Rydberg blockade on a heptagonal prism with all its sides capped, at detuning Δ = 3

Among 21 atoms, the blockaded pairs are the path 1–2–…–7, the path 8–9–…–14, 1–7, 1–8, 1–15, 1–21, 2–9, 2–15, 2–16, 3–10, 3–16, 3–17, 4–11, 4–17, 4–18, 5–12, 5–18, 5–19, 6–13, 6–19, 6–20, 7–14, 7–20, 7–21, 8–14, 8–15, 8–21, 9–15, 9–16, 10–16, 10–17, 11–17, 11–18, 12–18, 12–19, 13–19, 13–20, 14–20, 14–21. No such pair may be doubly excited. In units of half the Rabi frequency, H = −Σ σˣᵢ − Δk on the allowed configurations, where k counts excited atoms and Δ = 3. Bound the lowest energy E₀.

Bounds, including those on Hψ/ψ, ⟨k⟩ and the cliques' levels, are rounded outwards (lower ones down, upper ones up). Widths come from the printed bounds.

Keeping the blockade only inside the cliques {1,8,15}, {2,9,16}, {3,10,17}, {4,11,18}, {5,12,19}, {6,13,20}, {7,14,21} enlarges the space, which can only lower the energy. Each clique is then a superatom whose drive grows as √size, with lowest level −(3 + √(9 + 4×3))/2 > −3.792, so E₀ ≥ −7×3.792 = −26.544.

Off-diagonal elements are ≤ 0, so E₀ ≥ min Hψ/ψ for any ψ > 0 (Barta). The N(k) configurations with k excitations leave at most F(k) atoms free to be excited. Take ψ = 1.26ᵏ. Then Hψ/ψ (last column) is lowest for an excited set that leaves the most free:
k | N | such a set | its free atoms | F | −k/1.26 − 3k − 1.26F ≥
0 | 1 | {} | {1…21} | 21 | −26.46
1 | 21 | {15} | {3…7,10…14,16…21} | 16 | −23.96
2 | 161 | {15,16} | {4,5,6,7,11,12,13,14,17…21} | 13 | −23.97
3 | 553 | {15,16,17} | {5,6,7,12,13,14,18,19,20,21} | 10 | −23.99
4 | 847 | {15,16,17,18} | {6,7,13,14,19,20,21} | 7 | −24
5 | 511 | {15…19} | {7,14,20,21} | 4 | −24.01
6 | 91 | {15…20} | {21} | 1 | −24.03
7 | 1 | {15…21} | {} | 0 | −26.56
So this ψ gives E₀ ≥ −26.56. From above, ψ = 36ᵏ weights the rows by N×1296ᵏ, mostly k = 6 (6.56%) and k = 7 (93.41%). The unrounded weights give ⟨k⟩ ≥ 6.933, so E₀ ≤ −(3 + 2/36)⟨k⟩ ≤ −21.18.

Now let ψ be any function of k. Barta gives E₀ ≥ −24.37 if every ratio r(k) = ψ(k+1)/ψ(k) has F(k)r(k) ≤ 24.37 − 3k − k/r(k−1). Rounding each down:
  r(0) = 24.37/21 → 1.16
  r(1) = (24.37 − 3 − 1/1.16)/16 → 1.281
  r(2) = (24.37 − 6 − 2/1.281)/13 → 1.292
  r(3) = (24.37 − 9 − 3/1.292)/10 → 1.304
  r(4) = (24.37 − 12 − 4/1.304)/7 → 1.328
  r(5) = (24.37 − 15 − 5/1.328)/4 → 1.401
  r(6) = (24.37 − 18 − 6/1.401)/1 → 2.087
and finally 24.37 − 21 − 7/2.087 ≈ 0.016 ≥ 0. This is a tridiagonal eigenproblem with squared off-diagonals (k+1)F(k) = 21, 32, 39, 40, 35, 24, 7. Rayleigh's upper bound replaces F(k) by its mean (k+1)N(k+1)/N(k), giving 21, 2²×161/21 ≈ 30.7, 3²×553/161 ≈ 30.9, 4²×847/553 ≈ 24.5, 5²×511/847 ≈ 15.1, 6²×91/511 ≈ 6.41, 7²×1/91 ≈ 0.538.

Or each excited atom brings its own factor:
atoms | neighbours | factor | true occupation ≈
15…21 | 15: {1,2,8,9} | 1.81 | 0.91
1…14 | 1: {2,7,8,15,21} | 0.87 | 0.001
Of the 2186 configurations, none is worse than the first of these three:
  {2,4,6,8,10,12} excited, none free: −18 − 6/0.87 ≥ −24.897
  {15…21} excited, none free: −21 − 7/1.81 ≥ −24.868
  none excited, all free: −14×0.87 − 7×1.81 ≥ −24.850
So E₀ ≥ −24.897, against −26.56 with one factor.

Barta's and Rayleigh's bounds, each optimized separately, with parameters counted after symmetry and widths relative to the 2.1512 that driving provably gains below −21:
  ψ(k), from the two tridiagonal eigenvalues (7 parameters): [−24.3651, −21.3079], 142%
  a factor per excited atom (2 parameters): [−24.8731, −23.1487], 80%
  × a function of k (8 parameters): [−23.7872, −23.1494], 30%
  × a factor per free atom (10 parameters): [−23.1945, −23.1511], 2.0%
  × second-neighbour pair factors (13 parameters): [−23.1545, −23.1512], 0.15%
  eigenvector (all 2186 configurations): [−23.1513, −23.1512]

Eigenvectors also give E₀ ≥ −21.5714 at Δ = 2.75 and −24.7542 at 3.25. By concavity in Δ, the ground state's ⟨k⟩ lies between 4(23.1512 − 21.5714) = 6.3192 and 4(24.7542 − 23.1512) = 6.412. So a measurement finds the one maximum independent set with probability ≥ ⟨k⟩ − 6 ≥ 0.3192 (numerically 0.52).